A particle in a floor plan of 13 rectangles

· · · A ·
· · B C D
· E F G H
I J K L ·
M · · · ·

The columns are 1, 2, 2, 1 and 4 wide, and the rows, from the top, 1, 1, 1, 1 and 2 high. Bound the lowest eigenvalue λ of the continuum −∇² in the lettered region, with ψ = 0 on its walls. Which shared edges matter most to the lower bound?

Bounds are rounded outwards (lower ones down, upper ones up). Gaps and losses come from the printed bounds.

Enlarging the region lowers λ, so the enclosing 10×6 box gives λ ≥ π²(1/100 + 1/36) ≥ 0.3728. Rounding it into a disc of the same area 25 also lowers it (Faber–Krahn), so λ ≥ 2.4048²π/25 ≥ 0.7267. Along a wall-to-wall chord of length ℓ, the kinetic energy is at least π²/ℓ² per unit probability. Summed over the axis-parallel chords through a point, 1/ℓ² is 1/81 + 1/16 = 97/1296 in G; 1/49 + 1/16 = 65/784 in C; 1/36 + 1/16 = 13/144 in L; 1/81 + 1/9 = 10/81 in F; 1/49 + 1/9 = 58/441 in B; 1/36 + 1/9 = 5/36 in I and K; and no less in A, D, E, H, J and M. So λ ≥ 97π²/1296 ≥ 0.7386.

The inscribed 3×3 rectangle BCFGKL gives λ ≤ 2π²/9 ≤ 2.194. A better trial state mixes the normalized ground states of three rectangles, each extended by zero: u₁ on BCFGKL (3×3, level 2.194), u₂ on BCDFGH (7×2, level 2.669) and u₃ on EFGJKL (5×2, level 2.863). Where they overlap, (∫uᵢuⱼ, ∫∇uᵢ·∇uⱼ) is (0.403, 0.524) for u₁u₂; (0.593, 0.886) for u₁u₃; (0.103, −0.280) for u₂u₃. These are rounded to the safe side, and ψ = 10u₁ + 7u₂ + 6u₃ has ∫ψ² ≥ 321.232 and ∫|∇ψ|² ≤ 609.409, so λ ≤ 1.898.

Hersch's method gives each shared edge its own number p, and adds p∫ψ² over that edge to the energy on one side and −p∫ψ² on the other, which changes nothing in total. Each rectangle then separates into intervals with these Robin coefficients at their ends (∞ at walls), and λ is at least the lowest rectangle's level. The table gives each interval's two coefficients and its ground state, with rounded constants and coordinates measured within the rectangle, and adds up the exact levels, each rounded down.

rectangle | x ends: ground state | y ends: ground state | level ≥
A | (∞, ∞): sin(πx) | (−2.89, ∞): sinh(2.87(1−y)) | 9.869 − 8.246 = 1.623
B | (∞, −0.01): sin(0.779x) | (−0.65, ∞): sin(0.990(1−y)) | 0.606 + 0.979 = 1.585
C | (0.01, 0.84): cos(0.814x − 0.012) | (−0.29, 2.89): sin(0.957(1−y) + 0.32) | 0.661 + 0.915 = 1.576
D | (−0.84, ∞): sinh(0.838(4−x)) | (−0.09, ∞): sin(1.51(1−y)) | −0.703 + 2.284 = 1.581
E | (∞, −1.17): sinh(1.15x) | (0.22, ∞): sin(1.70(1−y)) | −1.315 + 2.888 = 1.573
F | (1.17, 0.23): sin(0.683x + 0.53) | (0.57, 0.65): cos(1.05y − 0.50) | 0.467 + 1.104 = 1.571
G | (−0.23, 1.03): sin(0.665(1−x) + 0.57) | (1.09, 0.29): cos(1.06y − 0.80) | 0.441 + 1.131 = 1.572
H | (−1.03, ∞): sinh(1.03(4−x)) | (∞, 0.09): sin(1.63y) | −1.060 + 2.644 = 1.584
I | (∞, −2.15): sinh(2.08x) | (2.88, ∞): sin(2.44(1−y)) | −4.346 + 5.948 = 1.602
J | (2.15, −0.7): sinh(0.645x + 0.31) | (∞, −0.22): sin(1.42y) | −0.417 + 2.007 = 1.590
K | (0.7, 0.29): cos(0.633x − 0.84) | (∞, −0.57): sin(1.09y) | 0.400 + 1.184 = 1.584
L | (−0.29, ∞): sin(1.36(1−x)) | (∞, −1.09): sinh(0.524y) | 1.851 − 0.275 = 1.576
M | (∞, ∞): sin(πx) | (∞, −2.88): sinh(2.88y) | 9.869 − 8.295 = 1.574

Hence λ ≥ 1.571, set by F. Subdividing tightens this. Each row below uses the optimal p on its grid for the lower bound, and Rayleigh–Ritz with piecewise biquadratic functions for the upper one. Graded parts grow as 1:3:5:… from both ends.

parts per side | numbers p | functions | lower | upper | gap/upper | time
1 | 16 | 33 | 1.577 | 1.720 | 8.3% | 10 ms
2 equal | 84 | 169 | 1.622 | 1.699 | 4.5% | 30 ms
4 equal | 376 | 753 | 1.653 | 1.692 | 2.3% | 50 ms
8 equal | 1584 | 3169 | 1.671 | 1.689 | 1.1% | 0.2 s
8 graded | 1584 | 3169 | 1.6787 | 1.6869 | 0.49% | 0.2 s
16 graded | 6496 | 12993 | 1.6842 | 1.6866 | 0.14% | 1.1 s

The certificate's 1.571 closes 88% of the gap between the chords' 0.7386 and the upper bound 1.6866.

The undivided rectangles give 1.577 with optimal p. Here one edge at a time is held at p = 0, a plain Neumann cut, and the others are re-optimized.

edge | size of its best p | λ ≥ | loss
B–F | 0.66 | 1.306 | 0.271
F–K | 0.57 | 1.351 | 0.226
A–C | 2.90 | 1.401 | 0.176
G–L | 1.09 | 1.437 | 0.140
E–F | 1.17 | 1.441 | 0.136
G–H | 1.04 | 1.468 | 0.109
C–D | 0.84 | 1.522 | 0.055
J–K | 0.70 | 1.552 | 0.025
F–G | 0.23 | 1.553 | 0.024
C–G | 0.28 | 1.555 | 0.022
K–L | 0.29 | 1.570 | 0.007
E–J | 0.23 | 1.572 | 0.005
I–J | 2.16 | 1.573 | 0.004
D–H | 0.09 | 1.575 | 0.002

No other edge costs more than the last row. The largest p, 2.90 at A–C, isn't the most needed: its two rectangles hold 8.3% of the best trial state, and those of B–F hold 51%.